Two-dimensional OH⁸⁺ at a bond length of 0.2: finding a lower bound with a short, complete proof

An electron moves in the xz plane around two fixed nuclei on the z axis: A, of charge 8, at z = −0.1, and B, of charge 1, at z = 0.1. Its distances are a from A and b from B. E is the ground-state energy. In atomic units, without the constant Coulomb energy between A and B,
  H = −∇²/2 + V, with V = −8/a − 1/b.
A large variational calculation gives E ≈ −133.277 (computed), and the continuum starts at 0. The task is to prove a lower bound without a basis set.

Use the elliptic coordinates λ = 5(a + b) and μ = 5(a − b), and let p = λ² − μ², so that λ ≥ 1, −1 ≤ μ ≤ 1 and V = 70μ/p − 90λ/p. The lowest state is unique and has no nodes, so it is a function of λ and μ. With Δ = ∇²,
  |∇λ|² = 100(λ² − 1)/p, |∇μ|² = 100(1 − μ²)/p, ∇λ·∇μ = 0, Δλ = 100λ/p, Δμ = −100μ/p.

The local energy of φ = exp(−S) is
  W = Hφ/φ = V + ΔS/2 − |∇S|²/2.
For any state ψ of this form, integration by parts gives ⟨ψ|H − W|ψ⟩ = ∫|∇ψ − ψ∇φ/φ|²/2 ≥ 0, so E ≥ inf W (Barta's inequality). Here S must be finite inside the region. It may have cusps, but no kink across a line, which would add a delta function to W. To be checked by hand, the proof must be short, so allow at most 15 terms in the numerator of W minus a constant, as one fraction in λ and μ. Limits are for ε → 0⁺. Proved bounds are rounded outwards.

A beam search adds simple terms to S one at a time, within that limit, with constants sized from the variational calculation. At each step it keeps up to three forms of S, judged by their gap to the computed E and the length of the numerator, and in all it tries about 60. The steps below retrace the start of the winning form, and show in hindsight that all but the last fall short of the final bound. Each new term is compared with others that are picked afterwards, from those that do clearly worse, or from the best few of those that are too long for the search.

Start with S = αλ + βμ, for which
  W = −50α²(λ² − 1)/p − 50β²(1 − μ²)/p + 10(5α − 9)λ/p + 10(7 − 5β)μ/p.
A search over simple configurations finds a few that bound inf W from above.
  At λ = 1, μ = 1 − ε (at B), εW tends to C₁ = 25α − 25β − 10, which must not be negative.
  At λ = 1 + ε, μ = −1 (at A), εW tends to C₂ = 25α + 25β − 80, which must not be negative.
  At λ = 1.5, μ = 1 (on the axis, 0.050 from B), W is W₁ = −50α² + 60α − 40β − 52.
So inf W ≤ W₁ + C₁ + 13C₂/5 = −50α² + 150α − 270 = −315/2 − 25(2α − 3)²/2. Whatever the coefficients, that is at most −157.

Some candidates for a term γf, with all the coefficients optimized (computed):
  f | terms in the numerator | best γ | inf W
  μ⁶ | 11 | −0.027 | −143.9
  ln(2 − μ) | 11 | 0.57 | −134.4
  1/(1.5 + μ) | 17 | −0.066 | −147.9
  ln(2 − μ²) | 13 | 0.091 | −139.9
  λ/(0.5 + λ) | 17 | no gain (meaning under about 1% of what is left to gain)
The winning form has f = ln(2 − μ), for which Δf = (100μ/(2 − μ) − 100(1 − μ²)/(2 − μ)²)/p, so that S = αλ + βμ + γ ln(2 − μ) and
  W = −50α²(λ² − 1)/p + 10(5α − 9)λ/p + 10(7 − 5β)μ/p + 50γμ/(p(2 − μ)) − 50γ(1 − μ²)/(p(2 − μ)²) − 50(1 − μ²)(β − γ/(2 − μ))²/p.
A search over simple configurations finds a few that bound inf W from above.
  At λ = 1.25, μ = −1 (on the axis, 0.025 from A), W is W₁ = −50α² + 1000α/9 + 800β/9 − 800γ/27 − 2920/9.
  At λ = 1.1, μ = −0.75 (0.035 from A), W is W₂ = −600α²/37 − 1250β²/37 + 10000βγ/407 − 20000γ²/4477 + 22000α/259 + 15000β/259 − 800000γ/31339 − 60600/259.
  At λ = 1.25, μ = 1 (on the axis, 0.025 from B), W is W₃ = −50α² + 1000α/9 − 800β/9 + 800γ/9 − 680/9.
So inf W ≤ 19917W₁/54100 + 1628W₂/2705 + 3W₃/100 = −16050α²/541 − 11000β²/541 + 8000βγ/541 − 16000γ²/5951 + 1083400α/11361 + 737488β/11361 − 2949952γ/124971 − 14913016/56805, which is concave. Whatever the coefficients, that is at most −134.08.

Some candidates for a term δf, with all the coefficients optimized (computed):
  f | terms in the numerator | best δ | inf W
  μ² | 13 | 0.031 | −133.69
  λμ | 14 | no gain
  μ³ | 15 | −0.0069 | −133.80
  μ²/(3 + λ) | 38 | 0.091 | −133.86
  μ²/(1 + μ²) | 35 | −0.039 | −133.91
The winning form has f = μ², for which Δf = 200(1 − 2μ²)/p, so that S = αλ + βμ + γ ln(2 − μ) + δμ².
The winning form has one more term, μ³, which raises inf W to about −133.58 (computed). But no short proof is found beyond this step, so stop here.
This step's optimum has α ≈ 1.61, β ≈ 1.91, γ ≈ 0.761 and δ ≈ 0.0307. To leave room to round the coefficients, aim for E ≥ −133.74. No short proof of that is found, so settle for E ≥ −133.8. The best bound proved along the way is E ≥ −133.6, with S = 161λ/100 + 2029μ/1000 + 123 ln(2 − μ)/125 + 33μ²/500 + μ³/125, but its proof is not short enough to check by hand.

Round the coefficients to fractions one at a time, optimizing the rest again. Repeat with larger denominators, and keep the shortest proof found. With S = 1.6125λ + 1.905μ + 0.7575 ln(2 − μ) + 0.03μ²,
  p(V + 133.8) = 669λ²/5 − 90λ + 70μ − 669μ²/5
  pΔS/2 = 645λ/8 + 3(1 − μ²) − 381μ/4 − 3μ² + 303μ/(8(2 − μ)) − 303(1 − μ²)/(8(2 − μ)²)
  p|∇S|²/2 = 16641(λ² − 1)/128 + 50(1 − μ²)(381/200 + 3μ/50 − 303/(400(2 − μ)))²
The variables separate, as p(W + 133.8) = F + G with
  F = 16641/128 − 75λ/8 + 2427λ²/640
  G = 3(1 − μ²) − 101μ/4 − 684μ²/5 + 303μ/(8(2 − μ)) − 303(1 − μ²)/(8(2 − μ)²) − 50(1 − μ²)(381/200 + 3μ/50 − 303/(400(2 − μ)))²
Numerically, F is lowest near λ = 1.24, at 124.214, and G near μ = −1.00, at −124.175. As p > 0, it is enough to prove F ≥ 124.2 and G ≥ −124.2.
Clearing the denominators of F,
  N = 640(F − 124.2) = 3717 − 6000λ + 2427λ²
Put λ = 1 + w, with w ≥ 0. Then
  N = 144 − 1146w + 2427w²
Rounding each coefficient down gives N ≥ 2Q, where
  Q = 72 − 575w + 1210w²
    Its terms come closest to cancelling near w = 0.24, so try simple squares, including some that are small there, and choose among them by linear programming:
    = 72(1 − 4w)² + w + 58w²
Clearing the denominators of G,
  M = 3200(2 − μ)²(124.2 + G) = 16119 + 34628μ − 19547μ² − 69220μ³ + 3252μ⁴ + 34272μ⁵ + 576μ⁶
Put μ = 2v − 1, with 0 ≤ v ≤ 1. Then
  M = 720 + 41916v − 505820v² + 1991776v³ − 2551488v⁴ + 986112v⁵ + 36864v⁶
    = 3(2 − 11v + 9v²)²(43 + 4000v) + 43915v³(1 − v) + (1 − v)²(204 + 89403v³ + 36784v⁴) + 1723v²(1 − v³) + 80v⁶
In the final forms, every term is a product of squares and of factors that are nonnegative in the allowed ranges, so W ≥ −133.8 everywhere, and E ≥ −133.8.